Weighted Anderson clusters for a spin-(½, ½, 1, ½, ½) Heisenberg strip with five sites, one triangle and two squares per cell

Each cell n ∈ ℤ has spins aₙ, bₙ, cₙ, dₙ and fₙ of lengths ½, ½, 1, ½ and ½ (ħ = 1), and

H = Σₙ [1.5 (aₙ·bₙ + bₙ·cₙ + cₙ·aₙ₊₁ + dₙ·fₙ) + aₙ·cₙ + aₙ·dₙ + cₙ·fₙ + fₙ·cₙ₊₁].

Bound the ground-state energy per cell, e, by sharing each coupling among its copies in a finite cluster, equally and then optimally.

Gaps come from the printed, rounded bounds.

If the translates of K add up to H, then e is at least K's lowest level. All bounds are verified and rounded outwards. On the consecutive sites f₁, a₂, b₂, c₂, d₂, f₂, a₃ (written f₁…a₃), equal shares give

K = (3/2) (a₂·b₂ + b₂·c₂ + c₂·a₃ + d₂·f₂) + a₂·c₂ + a₂·d₂ + c₂·f₂ + f₁·c₂.

The sectors of K begin at −5.039 for total spin 0 (9 multiplets), −5.068 for 1 (19), −3.423 for 2 (15), −0.358 for 3 (6) and 4 for 4 (1). So e ≥ −5.068.

On c₁…a₃, equal shares give

K = (3/2) (a₂·b₂ + b₂·c₂) + a₂·c₂ + a₂·d₂ + (1/2) (c₁·f₁ + c₂·f₂) + (3/4) (c₁·a₂ + c₂·a₃ + d₁·f₁ + d₂·f₂) + f₁·c₂.

The lowest sectors of K begin at −4.9945 for total spin ½ (62 multiplets), −4.682 for 3/2 (83), −3.980 for 5/2 (62) and −2.437 for 7/2 (29). So e ≥ −4.995.

The lowest multiplet has ⟨c₁·f₁⟩ = −0.62 and ⟨c₂·f₂⟩ = −0.43; ⟨c₁·a₂⟩ = −0.80 and ⟨c₂·a₃⟩ = −0.74; ⟨d₁·f₁⟩ = −0.44 and ⟨d₂·f₂⟩ = −0.57. To first order, moving part of a positive coupling to a copy with a higher mean raises the level. Optimizing and rounding gives

K = 1.5 a₂·b₂ + a₂·c₂ + a₂·d₂ + 1.5 b₂·c₂ + 0.3 c₁·f₁ + 0.7 c₂·f₂ + 0.6 c₁·a₂ + 0.9 c₂·a₃ + 0.8 d₁·f₁ + 0.7 d₂·f₂ + f₁·c₂.

The lowest sectors of K begin at −4.971 for total spin ½, −4.705 for 3/2, −4.056 for 5/2 and −2.540 for 7/2. So e ≥ −4.971.

Matrix-product states of bond dimension χ give e ≤ −4.185 (χ = 2), −4.616 (χ = 4), −4.686 (χ = 8), −4.721 (χ = 16), −4.726 (χ = 32) and −4.727 (χ = 48). For 11 of the 23 clusters tried, picked by their results, the table has the lower bound with equal shares, that level's total spin, and the bound with optimized shares. A gap is the distance to −4.727 as a fraction of |e| ≈ 4.727.

cluster | spins | states | equal shares | total spin | gap | optimized | gap | time
f₁…a₃ | 7 | 192 | −5.068 | 1 | 7.2% | −5.068 | 7.2% | 0.01 s
d₁…a₃ | 8 | 384 | −5.165 | ½ | 9.3% | −5.062 | 7.1% | 0.03 s
f₁…b₃ | 8 | 384 | −5.538 | ½ | 17% | −5.068 | 7.2% | 0.02 s
a₁…c₂ | 8 | 576 | −5.357 | 0 | 13% | −5.288 | 12% | 0.04 s
b₁…d₂ | 8 | 576 | −5.040 | 1 | 6.6% | −5.031 | 6.4% | 0.02 s
c₁…f₂ | 8 | 576 | −5.189 | 1 | 9.8% | −5.145 | 8.8% | 0.05 s
c₁…a₃ | 9 | 1152 | −4.995 | ½ | 5.7% | −4.971 | 5.2% | 0.05 s
f₁…d₃ | 10 | 2304 | −5.067 | 0 | 7.2% | −4.953 | 4.8% | 0.1 s
a₁…a₃ | 11 | 4608 | −5.021 | ½ | 6.2% | −4.888 | 3.4% | 0.2 s
f₁…a₄ | 12 | 9216 | −4.930 | 1 | 4.3% | −4.834 | 2.3% | 0.5 s
d₁…a₄ | 13 | 18432 | −4.972 | ½ | 5.2% | −4.834 | 2.3% | 1 s

So −4.834 ≤ e ≤ −4.727. The lower bound comes from the row d₁…a₄, whose shares are listed below. The cluster a₁…c₂, which cuts c₀·a₁, f₀·c₁ on the left and a₂·d₂, c₂·f₂, c₂·a₃ on the right, leaves an optimized gap of 0.561, which is 1.8 times the 0.304 of b₁…d₂, which cuts a₁·b₁, a₁·c₁, a₁·d₁, f₀·c₁ on the left and c₂·f₂, c₂·a₃, d₂·f₂ on the right. On f₁…d₃ optimizing gains 0.114. With the rest kept equal, reweighting aₙ·bₙ and bₙ·cₙ alone recovers 82% of the unrounded gain; aₙ·cₙ, aₙ·dₙ and fₙ·cₙ₊₁ alone, 60% (separate gains need not add up).

On d₁…a₄, the rounded shares below, listed from left to right, prove e ≥ −4.834. At the optimum, some state of the lowest level gives all copies of a term one mean. The means are uncertified.

term | copies' means at equal shares | new shares | common mean at the optimum | trial state
aₙ·bₙ | 0.11, 0.14 | 0.75, 0.75 | 0.142 | 0.143
aₙ·cₙ | −0.40, −0.41 | 0.41, 0.59 | −0.427 | −0.420
aₙ·dₙ | −0.62, −0.35 | 0.29, 0.71 | −0.353 | −0.330
bₙ·cₙ | −0.88, −0.84 | 0.85, 0.65 | −0.899 | −0.915
cₙ·fₙ | −0.59, −0.55 | 0.74, 0.26 | −0.499 | −0.504
cₙ·aₙ₊₁ | −0.73, −0.84 | 1.07, 0.43 | −0.759 | −0.734
dₙ·fₙ | −0.64, −0.31, −0.52 | 0.04, 1.11, 0.35 | −0.510 | −0.499
fₙ·cₙ₊₁ | −0.46, −0.52 | 0.34, 0.66 | −0.514 | −0.467

With coupling J on aₙ·cₙ, aₙ·dₙ, cₙ·fₙ and fₙ·cₙ₊₁, the cluster c₁…a₃ has these rounded best shares. The upper bounds use χ ≤ 16.

J | equal-share bound | shares of cₙ·fₙ | cₙ·aₙ₊₁ | dₙ·fₙ | e ≥ | e ≤
0.25 | −4.275 | 0.2, 0.05 | 1.4, 0.1 | 1.2, 0.3 | −4.253 | −4.227
0.5 | −4.345 | 0.25, 0.25 | 0.75, 0.75 | 1, 0.5 | −4.338 | −4.264
1.5 | −6.059 | 0.7, 0.8 | 0.8, 0.7 | 1, 0.5 | −6.035 | −5.715
2 | −7.261 | 1, 1 | 1, 0.5 | 1.25, 0.25 | −7.221 | −6.839